A strict-correlation bound on the ground state of two electrons hopping on 7 sites of a square lattice

A finite lattice model has two spin-polarized electrons, at most one per site. The sites are A (0,0), B (1,0), C (1,1), D (1,2), E (2,2), F (1,3), G (2,3):

  A B
    C
    D E
    F G

The Coulomb pair energy 36/r is rounded to w = 36, 25, 18, 16, 13, 12, 11, 10 at squared distances r² = 1, 2, 4, 5, 8, 9, 10, 13. An attraction −w to A (−50 on the site itself) gives the rounded site energies v = A −50, B −36, C −25, D −16, E −13, F −11, G −10. With n_i counting the particles on site i, the Hamiltonian is Ĥ = T + Σ v_i n_i + W, where W is the total repulsion and T hops with amplitude −t = −15 along the bonds AB, BC, CD, DE, DF, EG, FG. E₀ is its lowest eigenvalue.

Bounds are rounded outwards (lower ones down, upper ones up). Gaps come from the printed numbers.

The pair energies are
   B  C  D  E  F  G
A 36 25 16 13 11 10
B    36 18 16 12 11
C       36 25 18 16
D          36 36 25
E             25 36
F                36

Upper bounds. Without hopping, a best configuration (list of occupied sites) is AB, with repulsion 36 and site energy −86, so E₀ ≤ −50. A trial vector from diagonalizing 21 states gives E₀ ≤ −92.539, with ⟨n⟩ = A 0.67, B 0.31, C 0.10, D 0.30, E 0.21, F 0.22, G 0.20 (rounding makes them total 2.01). Gaps are relative to the 42.539 that hopping gains.

Lower bounds. For any potential u, Ĥ = (T + Σ (v_i + u_i) n_i) + (W − Σ u_i n_i). The first part describes free fermions, and is at least the sum of its lowest filled levels, which are rounded down here. The second is classical, and is at least its minimum over the 21 configurations.
1. Take u = 0. The filled levels sum to −62.037 − 47.105 = −109.142. The classical minimum is 10, at AG. So E₀ ≥ −99.142 (gap 16%).
2. Take u = −v, which leaves bare hopping. The filled levels sum to −32.834 − 21.214 = −54.048. The classical minimum is 36 − 86 = −50, at AB (tied with AC, AD, AE, AF and AG). So E₀ ≥ −104.048 (gap 27%).
3. Take the mean field of the trial occupations, Σ_{j≠i} w_ij ⟨n_j⟩, rounded and shifted: u = (0, 15, 25, 14, 14, 10, 9). The filled levels sum to −57.083 − 33.646 = −90.729. The classical minimum is 16 − 34 = −18, at CG. So E₀ ≥ −108.729 (gap 38%).
4. Maximize over u, which is Kohn–Sham theory with the strictly correlated functional, and round: u = (9, 10, 15, 6, 3, 1, 0). The filled levels sum to −52.358 − 41.969 = −94.327. The classical minimum is 25 − 24 = 1, at AC (tied with AD, AE, AF, AG, BF, BG and CG). So E₀ ≥ −93.327 (gap 1.9%).

Before u is rounded, mixtures of the free ground states and of the classical minima share one density, A 0.65, B 0.33, C 0.12, D 0.31, E 0.21, F 0.21, G 0.18 (uncertified; rounding makes them total 2.01). The determinant of the filled levels is itself a trial state, with energy at most −92.3. The gap of 0.788 has two sources: the trial vector lies 0.163 above step 4's sum of levels and 0.625 above its classical minimum. Eight of the vector's likeliest configurations are
configuration | repulsion W | Σu | W − Σu above its minimum | probability
AD | 16 | 15 | 0 | 0.203
AF | 11 | 10 | 0 | 0.142
AE | 13 | 12 | 0 | 0.139
AG | 10 | 9 | 0 | 0.125
BD | 18 | 16 | 1 | 0.090
BF | 12 | 11 | 0 | 0.071
BE | 16 | 13 | 2 | 0.064
BG | 11 | 10 | 0 | 0.063

Changing the hopping, with u optimized anew and each gap relative to that hopping's gain:
t | E₀ ≥, with u = 0 | E₀ ≥, best u | E₀ ≤ | gap
1 | −76.1 | −52.2404 | −52.2346 | 0.26%
2 | −76.4 | −54.6098 | −54.5862 | 0.51%
8 | −82.0 | −71.255 | −70.783 | 2.3%
15 | −99.2 | −93.327 | −92.539 | 1.9%
20 | −115.3 | −109.95 | −109.01 | 1.6%
80 | −327.1 | −321.99 | −319.93 | 0.76%